Young-diagram inequalities for an SU(3) strip with three sites, one square and four pentagons per cell

For each n ∈ ℤ, the sites aₙ, bₙ and cₙ have three states (colours), P swaps two sites, and

H = Σₙ [3 [P(aₙ, bₙ) + P(aₙ, cₙ) + P(cₙ, bₙ₊₁)] − 4 [P(bₙ, aₙ₊₁) + P(cₙ, cₙ₊₁)]].

Bound the ground-state energy per cell, e, in exact rationals.

Bounds and percentage ranges are rounded outwards (lower ends down, upper ends up), but values after ≈ are rounded to the nearest. The gap and percentages come from the printed bounds.

Averaged over n, let x = ⟨P(aₙ, bₙ)⟩, y = ⟨P(aₙ, cₙ) + P(cₙ, bₙ₊₁)⟩/2, z = ⟨P(bₙ, aₙ₊₁)⟩ and u = ⟨P(cₙ, cₙ₊₁)⟩, so that e = 3x + 6y − 4z − 4u. A block here is two groups of sites, with one coupling inside each and one between them. The sum P(A) of all swaps in a group equals Σ(column − row) over the boxes of its Young diagram, which has at most three rows and is written by row lengths. The swaps across are P(A; B) = P(A ∪ B) − P(A) − P(B), and α⊗β → γ gives the diagrams of A, B and A ∪ B. A block's lowest level, averaged over its images under the lattice's symmetries, is a linear inequality on the means, and a linear program combines these.

Single bonds give x ≥ −1, y ≥ −1, z ≤ 1 and u ≤ 1, so e ≥ −3 − 6 − 4 − 4 = −17. Such blocks of three, four, five or six gain nothing in x, y, z and u alone.

Bring in the uncoupled p = ⟨P(aₙ, aₙ₊₁) + P(bₙ, bₙ₊₁)⟩/2, which must cancel in the end:
- P(a₁, b₂; b₁, c₁) is least for [11]⊗[2] → [211], at −2 + 1 − 1 = −2, tied with [2]⊗[11] → [211] and [2]⊗[2] → [22], so x + 2y + p ≥ −2.
- −2P(a₁, b₁; a₂) + P(a₁, b₁) is least for [11]⊗[1] → [21], at −2(0 + 1) + (−1) = −3, tied with [2]⊗[1] → [3], so x − 2z − 2p ≥ −3.
Then e = 2(x + 2y + p) + (x − 2z − 2p) + 2y − 2z − 4u ≥ −4 − 3 − 2 − 2 − 4 = −15. An optimal point is x = −1/3, y = −1, z = 1, u = 1, p = 1/3.

Bring in the uncoupled q = ⟨P(bₙ, cₙ) + P(cₙ, aₙ₊₁)⟩/2 and r = ⟨P(aₙ, bₙ₊₁)⟩, which must cancel in the end:
- 3P(a₁, c₁, b₂; b₁, a₂) + 5P(a₁, c₁, b₂) is least for [111]⊗[11] → [221], at 3(−2 + 3 + 1) + 5×(−3) = −9, tied with [111]⊗[2] → [311] and [21]⊗[2] → [221], so 6x + 10y + 6p + 6q + 5r ≥ −9.
- −2P(a₂, c₂; c₁) + P(a₂, c₂) is least for [11]⊗[1] → [21], at −2(0 + 1) + (−1) = −3, tied with [2]⊗[1] → [3], so y − 2u − 2q ≥ −3.
- 2P(a₁, b₂; c₁) − P(a₁, b₂) is least for [11]⊗[1] → [111], at 2(−3 + 1) − (−1) = −3, tied with [2]⊗[1] → [21], so 4y − r ≥ −3.
Then e = (10/7)(x + 2y + p) + (2/21)(6x + 10y + 6p + 6q + 5r) + (x − 2z − 2p) + (2/7)(y − 2u − 2q) + (10/21)(4y − r) − 2z − (24/7)u ≥ −20/7 − 6/7 − 3 − 6/7 − 10/7 − 2 − 24/7 = −101/7 ≈ −14.4286. An optimal point is x = −5/7, y = −5/7, z = 1, u = 1, p = 1/7, q = 1/7, r = 1/7.

All two-group blocks of up to six among seven consecutive sites (ordered a₁, b₁, c₁, a₂, …), with 12 unknowns, stay at −101/7. The uncoupled p, q and r were picked with hindsight, by trying subsets of the means in this program's certificate.

From above, take products of antisymmetrized blocks. A swap is −1 inside one, and between blocks its mean is the chance of equal colours. Periods of 1, 2, 3 and 4 cells were searched.
- Single sites, repeated every two cells: give colour 1 to a₁, b₂, colour 2 to b₁, a₂ and colour 3 to c₁, c₂. Then x = 0, y = 0, z = 1 and u = 1, so e ≤ −8.
- Pairs, repeated every cell: antisymmetrize a₁b₁ in colours {1, 2}; give colour 3 to c₁. Then x = −1, y = 0, z = 1/2 and u = 1, so e ≤ −9.
- Up to three sites: nothing lower was found.

Numerically, weighted clusters of 9 sites certify e ≥ −12.242 (1 s for the best cluster tried), and a matrix-product state of bond dimension 32 certifies e ≤ −11.498 (2 s). The gap between the rational bounds −101/7 and −9 is 5.43, about 46% of the best upper bound's depth below the infinite-temperature energy of 1/3. By the numerical bounds, the rational lower bound's own error is 40 to 54% of that gap.

The matrix-product state has x = −0.8441, y = −0.4106, z = 0.7329, u = 0.8927, p = 0.1551, q = −0.2497 and r = 0.7270 (uncertified). Its excess over −101/7, which includes its own error, is the sum of each inequality's slack times its multiplier:

inequality | slack | multiplier | product
x + 2y + p ≥ −2 | 0.4898 | 10/7 | 0.6997
6x + 10y + 6p + 6q + 5r ≥ −9 | 2.8968 | 2/21 | 0.2759
x − 2z − 2p ≥ −3 | 0.3799 | 1 | 0.3799
y − 2u − 2q ≥ −3 | 1.3034 | 2/7 | 0.3724
4y − r ≥ −3 | 0.6306 | 10/21 | 0.3003
z ≤ 1 | 0.2671 | 2 | 0.5342
u ≤ 1 | 0.1073 | 24/7 | 0.3679

These products, from the rounded means, add up to 2.9303.